Magnetization steps of spins 1/2 on a wheel of 12 with spokes to alternate sites

All 13 sites have spin s = 1/2. H = Σ J Sᵢ·Sⱼ over 18 bonds:
J = 1 on the path 1–2–…–12, 1–12, 1–13, 3–13, 5–13, 7–13, 9–13, 11–13
Bound the lowest energy E(S) of each total spin. With M the total Sᶻ, which M are provably the ground state's in H − hM?

Bounds on E(S) are rounded outwards (lower ones down, upper ones up), and the largest ε is rounded up. Gaps, steps and percentages come from the printed numbers.

The polarized state has E(13/2) = 18×0.25 = 4.5. A magnon Σ uᵢS⁻ᵢ lowers this by ε if εuᵢ = Σⱼ J sⱼ(uᵢ − uⱼ). Here Σⱼ J sⱼ is 1.5 on {1,3,5,7,9,11}, 1 on {2,4,6,8,10,12} and 3 on {13}, which leads to ε(ε − 1)(ε − 3/2)(ε² − (5/2)ε + 3/4)²(ε² − (5/2)ε + 5/4)²(ε² − (11/2)ε + 13/2) = 0. The largest ε is the top root of ε² − (11/2)ε + 13/2, just under 3.7808. Magnons are bosons whose hard cores and SᶻSᶻ repulsion (J > 0) only raise the energy, so E(13/2 − k) ≥ 4.5 − 3.7808k, and ε is the saturation field.

For S = 5/2, split H − (36/19)M into solvable pieces and their symmetry images, whose minima add up to a lower bound. S(A) sums the spins on the sites A, and a ⊗ b → c gives the sizes of two spins and of their sum. M′ is a piece's own M:
  (9/19) S₁·S₂ − (9/19)M′ is least at 1/2 ⊗ 1/2 → 0: (9/19)×(−3/4) − (9/19)×0 = −27/76 [12 images]
  (4/19) S₁·S(2,12) − (6/19)M′ is least at 1/2 ⊗ 1 → 1/2: (4/19)×(−1) − (6/19)×(1/2) = −7/19; likewise S₃·S(2,4), S₅·S(4,6), S₇·S(6,8), S₉·S(8,10) and S₁₁·S(10,12)
  (7/19) S₁₃·S(1,3,5,7,9,11) is least at 1/2 ⊗ 3 → 5/2: (7/19)×(−2) = −14/19
  (6/19) S(1,3)·S(2,13) − (6/19)M′ is least at 1 ⊗ 1 → 0: (6/19)×(−2) − (6/19)×0 = −12/19 [6 images]
Bonds in several pieces get their full J: 9/19 + 6/19 + 4/19 = 1 on 1–2; 7/19 + 2×6/19 = 1 on 1–13 (and bonds equivalent by symmetry). The pieces' fields total 2×9/19 + 3×6/19 = 36/19 on 1…12; 6×6/19 = 36/19 on 13. The sum is −12×27/76 − 6×7/19 − 14/19 − 6×12/19 = −11, so at M = S, E(S) ≥ −11 + (36/19)S.

A moment bound minimizes ⟨H⟩ requiring only ⟨O†O⟩ ≥ 0 for spin polynomials O of a given degree (at degree 3, scalars and vectors on connected sites), and that S² acts as S(S+1) in the moments used. From degree 2 it also uses two facts about a sector's lowest state: ⟨[H, Sᵢ·Sⱼ×Sₖ]⟩ = 0, and ⟨[O, [H, O]]⟩ ≥ 0 for O = Σ c Sᵢ·Sⱼ. At S = 5/2 the sizes are 11 (<0.1 s), 216 (0.3 s) and 509 (0.5 s) moments. Certified bounds on E(S), with the pieces retuned for each S:
S | multiplets | magnons ≥ | pieces ≥ | degree 1 ≥ | degree 2 ≥ | degree 3 ≥ | trial ≤
11/2 | 12 | 0.719 | 0.666 | −6.917 | 0.719 | 0.719 | 0.720
9/2 | 65 | −3.062 | −2.143 | −9.003 | −1.481 | −1.430 | −1.422
7/2 | 208 | −6.843 | −4.369 | −10.697 | −3.461 | −3.386 | −3.340
5/2 | 429 | −10.624 | −6.264 | −12.008 | −5.113 | −5.022 | −4.967
3/2 | 572 | −14.404 | −7.500 | −12.942 | −6.319 | −6.237 | −6.193
1/2 | 429 | −18.185 | −7.500 | −13.501 | −6.960 | −6.927 | −6.916

Relative to the spectrum's width, about 4.5 + 6.916 = 11.416, the worst gaps to the trial energies are 98.7% for magnons (at S = 1/2), 11% for pieces (at S = 3/2), 67% for degree 1 (at S = 11/2), 1.3% for degree 2 (at S = 5/2) and 0.48% for degree 3 (at S = 5/2).

M = S is lowest wherever its trial energy − hS is below the lower bound − hS′ of every other spin S′. That proves these steps below saturation:
  M = 1/2 between h = 0 and −6.237 + 6.916 = 0.679
  M = 3/2 between h = −6.193 + 6.927 = 0.734 and −5.022 + 6.193 = 1.171
  M = 5/2 between h = −4.967 + 6.237 = 1.27 and −3.386 + 4.967 = 1.581
  M = 7/2 between h = −3.34 + 5.022 = 1.682 and −1.43 + 3.34 = 1.91
  M = 9/2 between h = −1.422 + 3.386 = 1.964 and 0.719 + 1.422 = 2.141
  M = 11/2 between h = 0.72 + 1.43 = 2.15 and 4.5 − 0.72 = 3.78
The widest of these, at 11/13 of the full M, spans 43% of the saturation field. The graph is bipartite, so Lieb–Mattis gives S = 1/2 at h = 0 without any numerics.